Sturmian bounds for H₈⁷⁺ as a piece of the face-centred cubic lattice

Nuclei 1–8, each of charge 1, are fixed at (0,1,1), (1,0,1), (2,0,0), (2,0,2), (2,1,1), (2,2,0), (2,2,2) and (3,2,1), in units of 2/√2. An electron in ℝ³, at distances r₁, …, r₈ from them, has H = −½Δ − 1/r₁ − … − 1/r₈ in atomic units. We enclose its ground energy E.

Bounds are rounded outwards (lower ones down, upper ones up), and the ratios Mv/v up for E's lower bound and down for its upper one. Gaps and percentages of −E come from the printed bounds.

The point group Cs makes the sites within {3,4} and {6,7} equivalent. The table gives the distances Rᵢⱼ, the potential of the other charges Zⱼ, and ⟨H⟩ (rounded up) in each nucleus's own 1s orbital. Distances, overlaps and matrices are shown rounded, but used unrounded.
site | to 1 | to 2 | to 3 | to 4 | to 5 | to 6 | to 7 | to 8 | Σ Zⱼ/Rᵢⱼ | 1s energy
1 | 0 | 2 | 3.46 | 3.46 | 2.83 | 3.46 | 3.46 | 4.47 | 2.23 | −2.69
2 | 2 | 0 | 2 | 2 | 2 | 3.46 | 3.46 | 4 | 2.83 | −3.21
3 | 3.46 | 2 | 0 | 2.83 | 2 | 2.83 | 4 | 3.46 | 2.53 | −2.96
5 | 2.83 | 2 | 2 | 2 | 0 | 2 | 2 | 2 | 3.35 | −3.68
6 | 3.46 | 3.46 | 2.83 | 4 | 2 | 0 | 2.83 | 2 | 2.53 | −2.96
8 | 4.47 | 4 | 3.46 | 3.46 | 2 | 2 | 2 | 0 | 2.55 | −2.96
Site 5 gives E ≤ −3.68, and merging all 8 units of charge gives E ≥ −32.

In the inner product of −½Δ + k²/2, k/rᵢ = Σₙ Pᵢₙ/n, where Pᵢₙ projects on the n² Sturmians of shell n about site i (hydrogen orbitals, all with exponent k). So H ≥ −k²/2 exactly when K = Σ ZᵢPᵢₙ/n is at most k (Birman–Schwinger). Past shell N, replacing 1/n by 1/(N+1) raises K and gives a lower bound on E, while replacing it by 0 gives an upper bound. As Σₙ Pᵢₙ = 1, either leaves a finite matrix.

For N = 1, K ≤ 4 + ½Σ ZᵢPᵢ₁, and that sum's nonzero eigenvalues are those of Mᵢⱼ = S(Rᵢⱼ)Zⱼ, with the overlap S(R) = (1+kR)e^(−kR). For a positive v, the top one lies between the least and greatest (Mv)ᵢ/vᵢ (Collatz–Wielandt). At k = 4.6, S(2) = 0.0010 and the rest are under 0.0005. With v = 1 the greatest ratio is 1.007. So K ≤ 4 + 1.007/2 ≤ 4.6, and E ≥ −10.58.
For the upper bound, K ≥ Σ ZᵢPᵢ₁. At k = 1.6, S(2) = 0.171, S(2.83) = 0.060, S(3.46) = 0.026, S(4) = 0.012 and S(4.47) = 0.0064. Here are M, with its columns summed over equivalent sites, and a v:
M | 1 | 2 | 3,4 | 5 | 6,7 | 8 | v | Mv/v
1 | 1 | 0.171 | 0.051 | 0.060 | 0.051 | 0.006 | 2 | 1.655
2 | 0.171 | 1 | 0.342 | 0.171 | 0.051 | 0.012 | 4 | 1.604
3 | 0.026 | 0.171 | 1.060 | 0.171 | 0.072 | 0.026 | 3 | 1.688
5 | 0.060 | 0.171 | 0.342 | 1 | 0.342 | 0.171 | 5 | 1.674
6 | 0.026 | 0.026 | 0.072 | 0.171 | 1.060 | 0.171 | 3 | 1.639
8 | 0.006 | 0.012 | 0.051 | 0.171 | 0.342 | 1 | 3 | 1.699
So K reaches 1.604 ≥ 1.6, and E ≤ −1.28.

More shells, with k tuned, give these bounds in interval arithmetic. Only functions invariant under Cs are needed, as the ground state is positive.
N | functions | tail 8/(N+1) | lower | upper | gap/(−E) | time
1 | 6 | 4 | −10.2 | −1.3 | 232% | 30 ms
2 | 26 | 8/3 | −5.65 | −2.06 | 94% | 30 ms
3 | 68 | 2 | −4.27 | −2.79 | 39% | 30 ms
4 | 140 | 8/5 | −3.95 | −3.37 | 15% | 50 ms
6 | 406 | 8/7 | −3.862 | −3.803 | 1.5% | 0.1 s
8 | 888 | 8/9 | −3.851 | −3.829 | 0.57% | 0.6 s
10 | 1650 | 8/11 | −3.847 | −3.835 | 0.31% | 2.5 s
From N = 6 to 10 the gap falls like N^−3.1. The upper bound passes site 5's −3.68 by N = 6. An uncertified Ritz calculation in 380 Gaussians gives −3.843.

A cut only misprices the weight beyond it. Here, uncertified, are the N = 10 trial state's weights ⟨Pᵢₙ⟩ in percent, the Gaussians' ⟨1/rᵢ⟩ = −∂E/∂Zᵢ, and the same derivative of the N = 2 lower bound.
site | n=1 | 2 | 3 | 4 | 5 | 6 | 7 | n>7 | ⟨1/rᵢ⟩ | at N=2
1 | 0.5 | 2.8 | 11.3 | 26.3 | 32.9 | 19.1 | 3.9 | 3.2 | 0.373 | 1.10
2 | 7.1 | 17.0 | 28.2 | 27.4 | 13.9 | 4.1 | 1.0 | 1.3 | 0.584 | 1.41
3 | 3.4 | 12.1 | 28.1 | 33.7 | 17.1 | 3.3 | 0.8 | 1.5 | 0.515 | 1.26
5 | 41.4 | 37.4 | 16.1 | 3.8 | 0.7 | 0.1 | 0.2 | 0.3 | 1.10 | 1.87
6 | 2.9 | 10.3 | 25.1 | 33.1 | 20.3 | 5.5 | 1.1 | 1.7 | 0.489 | 1.24
8 | 2.9 | 10.0 | 23.5 | 30.6 | 20.8 | 8.0 | 2.2 | 2.0 | 0.480 | 1.32
So ⟨−½Δ⟩ ≈ −3.843 + 0.373 + 0.584 + 2×0.515 + 1.10 + 2×0.489 + 0.480 ≈ 0.70. Cutting only some sites from 8 shells to 2 drops the lower bound from −3.851 to −4.167 for {6,7} (8.2% of −E), −4.122 for {3,4} (7.1%), −4.061 for {1} (5.5%), −4.004 for {8} (4.0%), −3.963 for {2} (2.9%) and −3.864 for {5} (0.34%).

Taking one nucleus away, with the others fixed, releases its repulsion less the rise in E:
removed | N | new E | repulsion lost | net energy released
1 | 11 | [−3.4882, −3.4813] | [2.231, 2.232] | [1.865, 1.886]
2 | 9 | [−3.362, −3.347] | [2.827, 2.828] | [2.327, 2.355]
3 | 7 | [−3.391, −3.362] | [2.534, 2.535] | [2.049, 2.091]
5 | 9 | [−3.002, −2.985] | [3.353, 3.354] | [2.491, 2.521]
6 | 7 | [−3.414, −3.385] | [2.534, 2.535] | [2.072, 2.114]
8 | 9 | [−3.425, −3.411] | [2.550, 2.551] | [2.114, 2.141]
Losing nucleus 5 provably releases most among these.